Testing a bound from the variance for a linear-plus-quadratic potential on the line

A particle on the line has H = −d²/dx² + V with V = 4x² − 9|x| (ħ²/2m = 1). E₀ is its lowest energy among odd states. Writing ψ = xf(|x|) makes f a radial function in 3 dimensions, with ∇²f = f″ + 2f′/x and weight x². Below, x stands for |x|. The state f = φ = e^(−3x/2) has mean energy η and variance σ². Let C = η − σ. Prove or refute the claim E₀ ≥ C.

Bounds are rounded outwards (lower ones down, upper ones up), and in the proof C is rounded towards E₀. Gaps and percentages come from the rounded numbers as printed.

For f = φ = e^(−3x/2), (H + 9/4)f = (4x² − 9x + 3/x)φ. Averaging over the normalized φ², ⟨xⁿ⁺¹⟩/⟨xⁿ⟩ = (n + 3)/3, so ⟨1/x²⟩ = 9/2, ⟨1/x⟩ = 3/2, ⟨x⟩ = 1, ⟨x²⟩ = 4/3, ⟨x³⟩ = 20/9 and ⟨x⁴⟩ = 40/9. Then
  (f, (H + 9/4)f) = ⟨4x² − 9x + 3/x⟩ = 16/3 − 9 + 9/2 = 5/6
  ‖(H + 9/4)f‖² = ⟨16x⁴ − 72x³ + 81x² + 24x − 54 + 9/x²⟩ = 640/9 − 160 + 108 + 24 − 54 + 81/2 = 533/18
so η = −9/4 + 5/6 = −17/12 and σ² = 533/18 − (5/6)² = 347/12. So C = −17/12 − √(347/12) = −17/12 − √1041/6 < −6.79. Some point of the spectrum lies within σ of η, but it need not be the lowest.

For real W(x), integrating ‖f′ + Wf‖² by parts gives H = A†A + U, with A = d/dx + W and U = V + div W − W², where div W = W′ + 2W/x (it is enough to treat f that vanish near x = 0). As A†A ≥ 0, E₀ ≥ inf U, and a number lies under U if the difference can be written with no negative term. With W = ax, U = (4 − a²)x² − 9x + 3a, and inf U is largest near a = 0.821. For W = x,
  div W = 3 and W² = x²
  U = 3x² − 9x + 3
  U + 15/4 = 3x² − 9x + 27/4 = 3(x − 3/2)² ≥ 0
so E₀ ≥ −15/4 = −3.75. That exceeds C, so the claim is true here.

Upper bound. The mean energy of any trial state is at least E₀. The state f = e^(−a²x²/2) has ⟨xⁿ⁺²⟩/⟨xⁿ⟩ = (n + 3)/(2a²) and ⟨x⟩ = 2/(√π·a), and kinetic energy 3a²/2. So ⟨H⟩ = 3a²/2 + 6/a² − 18/(√π·a), which has a minimum near a = 0.946, and a = 1 gives E₀ ≤ 3/2 + 6 − 18/√π = 15/2 − 18/√π < −2.65.

So −3.75 ≤ E₀ ≤ −2.65, a gap of 49% of the height above the bottom of the well (2.25). Numerically (uncertified) E₀ ≈ −2.814. On the same scale the lower bound misses it by 42%, and the upper by 7.3%. C ≈ −6.794 lies below the numerical E₀ by 177% of that scale. The next level in this sector is near 2.03, against η ≈ −1.42.